Heat-bath dynamics of the 4-state Potts chain

Each site of an infinite chain has one of the colours a, b, c, d. A configuration's weight has a factor 4 for each pair of equal neighbours. At rate 1 each site is redrawn given all the others. Bound the generator's gap Δ in equilibrium.

All bounds are rounded outwards (lower ones down, upper ones up). The percentage width comes from the printed bounds, as does the percentage after “at least”, which is rounded down.

Minus the generator is H = Σhᵢ, with projectors hᵢ = 1 − (conditional average over site i). In each context, with a dot for that site, the odds of a:b:c:d are
16:1:1:1 in a·a
4:4:1:1 in a·b b·a
4:1:4:1 in a·c c·a
4:1:1:4 in a·d d·a
1:16:1:1 in b·b
1:4:4:1 in b·c c·b
1:4:1:4 in b·d d·b
1:1:16:1 in c·c
1:1:4:4 in c·d d·c
1:1:1:16 in d·d

Path coupling gives Δ ≥ κ if a one-site difference between two copies always heals faster, by κ, than it spreads. The difference heals at rate 1, and spreads at the total variation by which it shifts a neighbour's law. When the site beyond is a, b, c, d, that is:
difference | either side | worst total
a/b | 42/95, 42/95, 3/10, 3/10 | 84/95
a/c | 42/95, 3/10, 42/95, 3/10 | 84/95
a/d | 42/95, 3/10, 3/10, 42/95 | 84/95
b/c | 3/10, 42/95, 42/95, 3/10 | 84/95
b/d | 3/10, 42/95, 3/10, 42/95 | 84/95
c/d | 3/10, 3/10, 42/95, 42/95 | 84/95
So κ = 1 − 84/95 = 11/95.

H² is H plus anticommutators, and only nearby ones can be negative. They obey {hᵢ,hⱼ} ≥ −c(hᵢ + hⱼ), with c the largest canonical correlation below 1 between the two sites, given the rest. The leading cases, one for each nonzero value:
context | joint weights | c²
a··a | [[64,4,4,4], [4,4,1,1], [4,1,4,1], [4,1,1,4]] | (100x − 9)²(9025x − 1764) = 0, x = 1764/9025
a··b | [[16,16,4,4], [1,16,1,1], [1,4,4,1], [1,4,1,4]] | (100x − 9)(902500x² − 241425x + 15876) = 0, x = 0.151
So c ≤ 42/95: H² ≥ (1 − 2c)H gives Δ ≥ 11/95.

The transfer matrix on a, b, c, d is [[4,1,1,1], [1,4,1,1], [1,1,4,1], [1,1,1,4]]. From (x − 3)³(x − 7) = 0 its top eigenvalue is 7, with eigenvector (1, 1, 1, 1). So P(aa) = 1/7, P(ab) = 1/28, P(ac) = 1/28, P(ad) = 1/28, P(ba) = 1/28, P(bb) = 1/7, P(bc) = 1/28, P(bd) = 1/28, P(ca) = 1/28, P(cb) = 1/28, P(cc) = 1/7, P(cd) = 1/28, P(da) = 1/28, P(db) = 1/28, P(dc) = 1/28, P(dd) = 1/7.

Upper bounds. A test function Σₓe^(ikx)uₓ gives Δ ≤ f/S, its Dirichlet form over its variance, per site. Below, [w] is 1 where the string w occurs and 0 elsewhere. For u = [aa] at k = 0, f sums probability × rate × |change|² over one direction of each move that contributes: a(b→a)a 1/196 × 16/19 × 4; a(b→a)b 1/49 × 2/5 × 1; a(b→a)c 1/196 × 2/5 × 1; a(b→a)d 1/196 × 2/5 × 1; a(c→a)a 1/196 × 16/19 × 4; a(c→a)b 1/196 × 2/5 × 1; a(c→a)c 1/49 × 2/5 × 1; a(c→a)d 1/196 × 2/5 × 1; a(d→a)a 1/196 × 16/19 × 4; a(d→a)b 1/196 × 2/5 × 1; a(d→a)c 1/196 × 2/5 × 1; a(d→a)d 1/49 × 2/5 × 1; b(b→a)a 1/49 × 2/5 × 1; b(c→a)a 1/196 × 2/5 × 1; b(d→a)a 1/196 × 2/5 × 1; c(b→a)a 1/196 × 2/5 × 1; c(c→a)a 1/49 × 2/5 × 1; c(d→a)a 1/196 × 2/5 × 1; d(b→a)a 1/196 × 2/5 × 1; d(c→a)a 1/196 × 2/5 × 1; d(d→a)a 1/49 × 2/5 × 1. S is the Fourier sum of the covariances at all distances. The best few distinct bounds from each length of string, with k the best multiple of π/2 or π/3 for each u:
u | mean | covariance at distance 0, 1, … | k | S | f | Δ ≤
[a] | 1/4 | 3/16, 9/112, 27/784 | 0 | 15/32 | 0.128 | 0.274
[aa] | 1/7 | 6/49, 3/49, 9/343 | 0 | 33/98 | 582/4655 | 0.372
[ab] | 1/28 | 27/784, −1/784, −3/5488 | 0 | 47/1568 | 337/9310 | 1.21
Optimizing u on 2, 3, 4 sites (12, 48, 192 parameters, 0.2 s) gives Δ ≤ 0.273, 0.271, 0.270 at k = 0.

Lower bounds. Let εₘ be the least nonzero level of m consecutive terms with the worst fixed boundary. Terms more than 1 apart commute, so their products are ≥ 0, and ‖h‖ ≤ 1. Squaring the block and adding its translates, as Knabe did, then gives Δ ≥ (mεₘ − 1)/(m − 1). Gosset and Mozgunov's weights j(m + 1 − j) on the terms give (25/21)(ε₄ − 1/5) at m = 4. A semidefinite program also finds a γ for which H² − γH splits into positive m-term pieces and positive distant products, so Δ ≥ γ.
m | largest matrix | εₘ ≥ | that boundary | Knabe | Gosset–Mozgunov | unknowns in the program | γ | seconds
2 | 16 | 53/95 | a…a | 11/95 | 11/95 | 96 | 0.198 | 0.09
3 | 64 | 0.4080 | a…a | 0.112 | 3/20 | 1920 | 0.240 | 3
4 | 256 | 0.3458 | a…a | 0.127 | 0.173 | – | not run | 0.5

So 0.240 ≤ Δ ≤ 0.270, a width of 11% of the upper bound. The level ε₄ exceeds Δ by at least 28%.